An exciton on an ionized donor: a lower bound from the local energy, built term by term

Particles 1 and 2 move with masses 1 and 3 and charges −1 and 1, around a fixed particle 3 of charge 1. The distances of 1 and 2 from 3 are a and b, and from each other u. Throughout, ∇² stands for Σ∇ᵢ²/mᵢ and ∇f·∇g for Σ∇ᵢf·∇ᵢg/mᵢ, summed over the moving particles. E is the ground-state energy. In units with ħ = 1, in which the Coulomb energy of unit charges at unit distance is 1,
  H = −∇²/2 + V, with V = −1/a + 1/b − 1/u.
A large variational calculation gives E ≈ −0.50287 (computed), and the continuum starts at −0.5. The task is to prove a lower bound without a basis set.

The configurations are |a − b| ≤ u ≤ a + b. The cosines of the triangle's angles at 1, 2 and 3 are c₁ = (a² + u² − b²)/(2au), c₂ = (b² + u² − a²)/(2bu) and c = (a² + b² − u²)/(2ab). The lowest state is unique and has no nodes, so it is a function of a, b and u. With Δ = ∇²,
  |∇a|² = 1, |∇b|² = 1/3, |∇u|² = 4/3, ∇a·∇b = 0, ∇a·∇u = c₁, ∇b·∇u = c₂/3, Δa = 2/a, Δb = 2/(3b), Δu = 8/(3u).

The local energy of φ = exp(−S) is
  W = Hφ/φ = V + ΔS/2 − |∇S|²/2.
For any state ψ of this form, integration by parts gives ⟨ψ|H − W|ψ⟩ = ∫|∇ψ − ψ∇φ/φ|²/2 ≥ 0, so E ≥ inf W (Barta's inequality). Here S must be finite inside the region. It may have cusps, but no kink across a surface, which would add a delta function to W. W is concave in the coefficients of S, so optimizing them is a convex problem with one constraint for each configuration, and only a few constraints are active. Adding a multiple of f to S changes W at the rate Δf/2 − ∇S·∇f. It can raise the best bound by at most its coefficient times the sum of these rates, weighted by the active constraints' Lagrange multipliers. Limits are for ε → 0⁺. Where W diverges, the constraint is that its leading coefficient is not negative, and the rates are those of that coefficient. The rates use the printed coefficients. Multipliers and optimized values are only computed. The multipliers add up to 1, apart from those where W diverges, and negligible ones are left out. “Proved” means that W ≥ the bound, with its denominators cleared, was verified rigorously for all configurations by Bernstein subdivision. Proved bounds are rounded down, and the gaps and their percentages come from the bounds and E as printed.

Start with S = αa + βb + γu, for which
  W = (α − 1)/a + (β + 3)/(3b) + (4γ − 3)/(3u) − α²/2 − β²/6 − 2γ²/3 − αγc₁ − βγc₂/3.
With γ = 0.75, β = 0 and α = 1, E ≥ −1.63 is proved, which leaves a gap of 1.1 to the computed E.
At the optimum, the active constraints are:
  (1) a = 2, b = 1/ε, u = 1/ε + 2 (particle 2 far away, in line on opposite sides of 3): W → −α²/2 − αγ − β²/6 − βγ/3 − 2γ²/3 + α/2 − 1/2, multiplier 0.5
  (2) a = 1/ε + 2, b = 1/ε, u = 2 (both far away, in line on the same side of 3): W → −α²/2 − αγ − β²/6 + βγ/3 − 2γ²/3 + 2γ/3 − 1/2, multiplier 0.5
  (3) a = ε, b = 2 + ε, u = 2 (particle 1 at 3, in line on the same side of 3): εW → α − 1, multiplier 1.5
  (4) a = 2 + ε, b = 2, u = ε (particles 1 and 2 together): εW → 4γ/3 − 1, multiplier 1.2
Constraint (1) lies on a = ℓ, b = 1/ε, u = 1/ε + ℓ for some ℓ, where
  W → (α − 1)/ℓ − (α + γ)²/2 − (β + γ)²/6.

Each new term comes from a scan of simple ones, with constants sized from the variational wave function. Every candidate in turn is added, with all the coefficients roughly optimized, and one is picked by how much of the gap it closes, with a penalty for a long Δf. The other candidates shown are sampled afterwards, favouring those that gain, but leaving out any that beat it or nearly tie. Pairs of the candidates shown are tried too, though some may be skipped. A pair is kept only if it looks clearly better than those tried that include the term picked and have no tiny coefficient. The search also tries dropping a term that it added earlier, or changing any constant in it. These tries are reported only when they are adopted.

Round 1. About 180 candidates are tried for a term δf, including these:
  f = a²/(30 + b + u)², Δf = 6/(30 + b + u)² − 4a²/(3b(30 + b + u)³) − 16a²/(3u(30 + b + u)³) − 8ac₁/(30 + b + u)³ + 2a²(5 + 2c₂)/(30 + b + u)⁴.
  f = a²/(b + u), Δf = 6/(b + u) − 2a²/(3b(b + u)²) − 8a²/(3u(b + u)²) − 4ac₁/(b + u)² + 2a²(5 + 2c₂)/(3(b + u)³).
  f = ln(100 + (u − a)²), Δf = −4(u − a)/(a(100 + (u − a)²)) + 16(u − a)/(3u(100 + (u − a)²)) + 2(7 − 6c₁)/(3(100 + (u − a)²)) + 4(6c₁ − 7)(u − a)²/(3(100 + (u − a)²)²).
  f = a²/(5 + b + u)², Δf = 6/(5 + b + u)² − 4a²/(3b(5 + b + u)³) − 16a²/(3u(5 + b + u)³) − 8ac₁/(5 + b + u)³ + 2a²(5 + 2c₂)/(5 + b + u)⁴.
  f = au/(a + b + u), Δf = (a⁴ + 8a³b − 2a³u + 10a²b² − a²u² − 6ab²u − 3b⁴ + 9b²u² + 6bu³)/(3abu(a + b + u)²).
  f = u²/(20 + u), Δf = 8/(20 + u) − 8u/(20 + u)² + 8u²/(3(20 + u)³).
The rates are left out, because not all their weighted sums are reliable.
With all the coefficients optimized again:
  f | best δ | bound
  a²/(30 + b + u)² | no gain (meaning under about 1% of what is left to gain)
  a²/(b + u) | −0.13 | −1.37
  ln(100 + (u − a)²) | no gain
  a²/(5 + b + u)² | no gain
  au/(a + b + u) | 0.53 | −1.19
  u²/(20 + u) | −0.20 | −1.54
Some of their pairs, including the one that looked best, as δf + ηg:
  f | g | best δ, η | bound
  a²/(30 + b + u)² | a²/(b + u) | 3.3, −0.13 | −1.37
  au/(a + b + u) | u²/(20 + u) | 0.98, −0.77 | −0.96
  a²/(b + u) | u²/(20 + u) | −0.28, −0.88 | −0.87
  a²/(5 + b + u)² | au/(a + b + u) | 0.22, 0.53 | −1.19
Keep a²/(b + u) and u²/(20 + u), so that S = αa + βb + γu + δa²/(b + u) + ηu²/(20 + u).
With η = −0.9, δ = −0.28, γ = 0.64, β = 0.2 and α = 1.06, E ≥ −0.88 is proved, which leaves a gap of 0.38.
At the optimum, the active constraints are:
  (1) a = 0.56, b = 2.87, u = 3.43 (in line on opposite sides of 3): multiplier 0.68
  (2) a = 1/ε + 1.4, b = 1/ε, u = 1.4 (both far away, in line on the same side of 3): multiplier 0.17
  (3) a = 1/ε, b = 1/ε² + 1/ε, u = 1/ε² (both far away, in line on the same side of 3): W → −α²/2 + αγ + αη − β²/6 − βγ/3 − βη/3 − 2γ²/3 − 4γη/3 − 2η²/3, multiplier 0.15
  (4) a = ε, b = 1.31ε, u = 0.31ε (both at 3, in line on the same side of 3): the coefficient of 1/ε in W, multiplier 0.17
Constraint (2) lies on a = 1/ε + ℓ, b = 1/ε, u = ℓ for some ℓ, where
  W → (4γ − 4δ − 3)/(3ℓ) + 4η/(20 + ℓ) − 4ηℓ/(20 + ℓ)² + 4ηℓ²/(3(20 + ℓ)³) − (α + γ + δ + 2ηℓ/(20 + ℓ) − ηℓ²/(20 + ℓ)²)²/2 − (β − γ − 2ηℓ/(20 + ℓ) + ηℓ²/(20 + ℓ)²)²/6.

Round 2. About 180 candidates are tried for a term ζf, including these:
  f = ab/(a + b + u), Δf = 2a/(3b(a + b + u)) + 2b/(a(a + b + u)) − 2a(2 + c₂)/(3(a + b + u)²) − 8ab/(3u(a + b + u)²) − 2b(2 + c₁)/(a + b + u)² + 4ab(4 + 3c₁ + c₂)/(3(a + b + u)³).
  f = (u − a)²/(2 + b)², Δf = −4(u − a)/(a(2 + b)²) + 16(u − a)/(3u(2 + b)²) + 2(7 − 6c₁)/(3(2 + b)²) − 4(u − a)²/(3b(2 + b)³) − 8c₂(u − a)/(3(2 + b)³) + 2(u − a)²/(2 + b)⁴.
  f = (a − b)²/(20 + a + b)³, Δf = 4(a − b)/(a(20 + a + b)³) − 4(a − b)/(3b(20 + a + b)³) + 8/(3(20 + a + b)³) − 6(a − b)²/(a(20 + a + b)⁴) − 2(a − b)²/(b(20 + a + b)⁴) − 8(a − b)/(20 + a + b)⁴ + 16(a − b)²/(20 + a + b)⁵.
  f = ln(20 + a² + u²), Δf = 2(420 + 9a² + 6b² + 7u²)/(3(20 + a² + u²)²).
  f = ln(30 + a² + b² + u²), Δf = 4(360 + 7a² + 13b² + 4u²)/(3(30 + a² + b² + u²)²).
  f = (u − a)²/(5 + b)², Δf = −4(u − a)/(a(5 + b)²) + 16(u − a)/(3u(5 + b)²) + 2(7 − 6c₁)/(3(5 + b)²) − 4(u − a)²/(3b(5 + b)³) − 8c₂(u − a)/(3(5 + b)³) + 2(u − a)²/(5 + b)⁴.
  f = u²/(3 + a + b)², Δf = 8/(3 + a + b)² − 4u²/(a(3 + a + b)³) − 4u²/(3b(3 + a + b)³) − 8u(3c₁ + c₂)/(3(3 + a + b)³) + 8u²/(3 + a + b)⁴.
With all the coefficients optimized again:
  f | rates at (1), (2), (3), (4) | weighted sum | best ζ | bound
  ab/(a + b + u) | 0.079, −0.18, −0.66, −0.46 | −0.15 | −0.83 | −0.80
  (u − a)²/(2 + b)² | −0.38, 0, 0, 0 | −0.26 | −0.91 | −0.71
  (a − b)²/(20 + a + b)³ | −0.000041, 0, 0, 0 | −0.000028 | no gain
  ln(20 + a² + u²) | −0.21, 0, 0, 0 | −0.14 | −1.2 | −0.75
  ln(30 + a² + b² + u²) | −0.14, 0, 0, 0 | −0.095 | −1.9 | −0.76
  (u − a)²/(5 + b)² | −0.15, 0, 0, 0 | −0.10 | −2.6 | −0.70
  u²/(3 + a + b)² | −0.24, 0, 0, 0 | −0.16 | −2.3 | −0.66
Keep u²/(3 + a + b)², so that S = αa + βb + γu + δa²/(b + u) + ηu²/(20 + u) + ζu²/(3 + a + b)².
With ζ = −2.3, η = −0.88, δ = −0.4, γ = 0.78, β = 0.13 and α = 1, E ≥ −0.662 is proved, which leaves a gap of 0.16.
At the optimum, the active constraints are:
  (1) a = 1.17, b = 3.69, u = 4.1 (102° apart as seen from 3): multiplier 0.64
  (2) a = 1/ε + 2.4, b = 1/ε, u = 2.4 (both far away, in line on the same side of 3): multiplier 0.2
  (3) a = 2, b = 72, u = 70 (in line on the same side of 3): multiplier 0.09
  (4) a = 0.34, b = 0.56, u = 0.22 (in line on the same side of 3): multiplier 0.07
  (5) a = ε, b = 1/ε + ε, u = 1/ε (particle 1 at 3, particle 2 far away, in line on the same side of 3): εW → α − 1, multiplier 0.26

Round 3. About 170 candidates are tried for a term κf, including these:
  f = ln(5 + b + u), Δf = 2/(3b(5 + b + u)) + 8/(3u(5 + b + u)) − (5 + 2c₂)/(3(5 + b + u)²).
  f = ln(20 + a² + u²).
  f = a²/(5 + b + u), Δf = 6/(5 + b + u) − 2a²/(3b(5 + b + u)²) − 8a²/(3u(5 + b + u)²) − 4ac₁/(5 + b + u)² + 2a²(5 + 2c₂)/(3(5 + b + u)³).
  f = abu/(5 + a + b + u)³.
  f = ln(10 + (u − a)²), Δf = −4(u − a)/(a(10 + (u − a)²)) + 16(u − a)/(3u(10 + (u − a)²)) + 2(7 − 6c₁)/(3(10 + (u − a)²)) + 4(6c₁ − 7)(u − a)²/(3(10 + (u − a)²)²).
One more from the sample is left out, because its weighted sum of rates is unreliable.
With all the coefficients optimized again:
  f | rates at (1), (2), (3), (4), (5) | weighted sum | best κ | bound
  ln(5 + b + u) | −0.056, 0, 0.0076, 0.98, 0 | 0.033 | 1.5 | −0.628
  ln(20 + a² + u²) | −0.11, 0, 0.032, 0.34, 0 | −0.044 | −0.097 | −0.654
  a²/(5 + b + u) | 0.026, −1.8, −0.011, 0.53, 0 | −0.31 | −0.20 | −0.623
  abu/(5 + a + b + u)³ | −0.0024, 0, −0.00099, 0.0033, 0 | −0.0014 | −10 | −0.649
  ln(10 + (u − a)²) | −0.076, 0, 0.052, 0.37, 0 | −0.018 | −0.21 | −0.655
Keep a²/(5 + b + u), so that S = αa + βb + γu + δa²/(b + u) + ηu²/(20 + u) + ζu²/(3 + a + b)² + κa²/(5 + b + u).
With κ = −0.2, ζ = −2, η = −0.75, δ = −0.22, γ = 0.67, β = 0.05 and α = 1, E ≥ −0.624 is proved, which leaves a gap of 0.12.
At the optimum, the active constraints are:
  (1) a = 1.22, b = 4.12, u = 4.58 (104° apart as seen from 3): multiplier 0.614
  (2) a = 2.04, b = 2.03, u = 0.81 (23° apart as seen from 3): multiplier 0.34
  (3) a = 2, b = 72, u = 70 (in line on the same side of 3): multiplier 0.04
  (4) a = 0.4, b = 0.54, u = 0.14 (in line on the same side of 3): multiplier 0.006
  (5) a = ε, b = 1/ε + ε, u = 1/ε (particle 1 at 3, particle 2 far away, in line on the same side of 3): εW → α − 1, multiplier 0.28

Round 4. About 170 candidates are tried for a term νf, including these:
  f = abu/(20 + a + b + u)³.
  f = bu/(30 + b + u)², Δf = 8b/(3u(30 + b + u)²) + 2u/(3b(30 + b + u)²) + 2c₂/(3(30 + b + u)²) − 4b(8 + c₂)/(3(30 + b + u)³) − 4u(2 + c₂)/(3(30 + b + u)³) + 2bu(5 + 2c₂)/(30 + b + u)⁴.
  f = abu/(5 + a + b + u)³.
  f = (a − b)²/(10 + a + b)², Δf = 4(a − b)/(a(10 + a + b)²) − 4(a − b)/(3b(10 + a + b)²) + 8/(3(10 + a + b)²) − 4(a − b)²/(a(10 + a + b)³) − 4(a − b)²/(3b(10 + a + b)³) − 16(a − b)/(3(10 + a + b)³) + 8(a − b)²/(10 + a + b)⁴.
  f = b²/(3 + a + u)², Δf = 2/(3 + a + u)² − 4b²/(a(3 + a + u)³) − 16b²/(3u(3 + a + u)³) − 8bc₂/(3(3 + a + u)³) + 2b²(7 + 6c₁)/(3 + a + u)⁴.
With all the coefficients optimized again:
  f | rates at (1), (2), (3), (4), (5) | weighted sum | best ν | bound
  abu/(20 + a + b + u)³ | −0.00029, 0.00010, −0.00071, 0.00018, 0 | −0.00017 | −34 | −0.619
  bu/(30 + b + u)² | −0.0012, 0.0010, 0.00050, 0.0056, 0 | −0.00034 | −39 | −0.617
  abu/(5 + a + b + u)³ | −0.0024, 0.00020, −0.00095, 0.0068, 0 | −0.0014 | −16 | −0.606
  (a − b)²/(10 + a + b)² | 0.017, 0.0067, 0.024, 0.0063, 0 | 0.014 | 1.3 | −0.611
  b²/(3 + a + u)² | 0.061, 0.028, −0.013, −0.11, 0 | 0.046 | 1.1 | −0.584
Keep b²/(3 + a + u)², so that S = αa + βb + γu + δa²/(b + u) + ηu²/(20 + u) + ζu²/(3 + a + b)² + κa²/(5 + b + u) + νb²/(3 + a + u)².
With ν = 1.1, κ = −0.3, ζ = −1.7, η = −0.73, δ = −0.14, γ = 0.697, β = −0.07 and α = 1.003, E ≥ −0.586 is proved, which leaves a gap of 0.083.
The search went further, but those steps are left out, as each gained little or was not proved.

In all, S = 1.003a − 0.07b + 0.697u − 0.14a²/(b + u) − 0.73u²/(20 + u) − 1.7u²/(3 + a + b)² − 0.3a²/(5 + b + u) + 1.1b²/(3 + a + u)²
gives E ≥ −0.586. The gap is 7.4% of the first one, and 2900% of the binding energy. Optimized, all the terms give −0.584, and leaving out one that was added earlier would give:
  without a²/(b + u): −0.669
  without u²/(20 + u): −1.37
  without u²/(3 + a + b)²: −0.78
  without a²/(5 + b + u): −0.647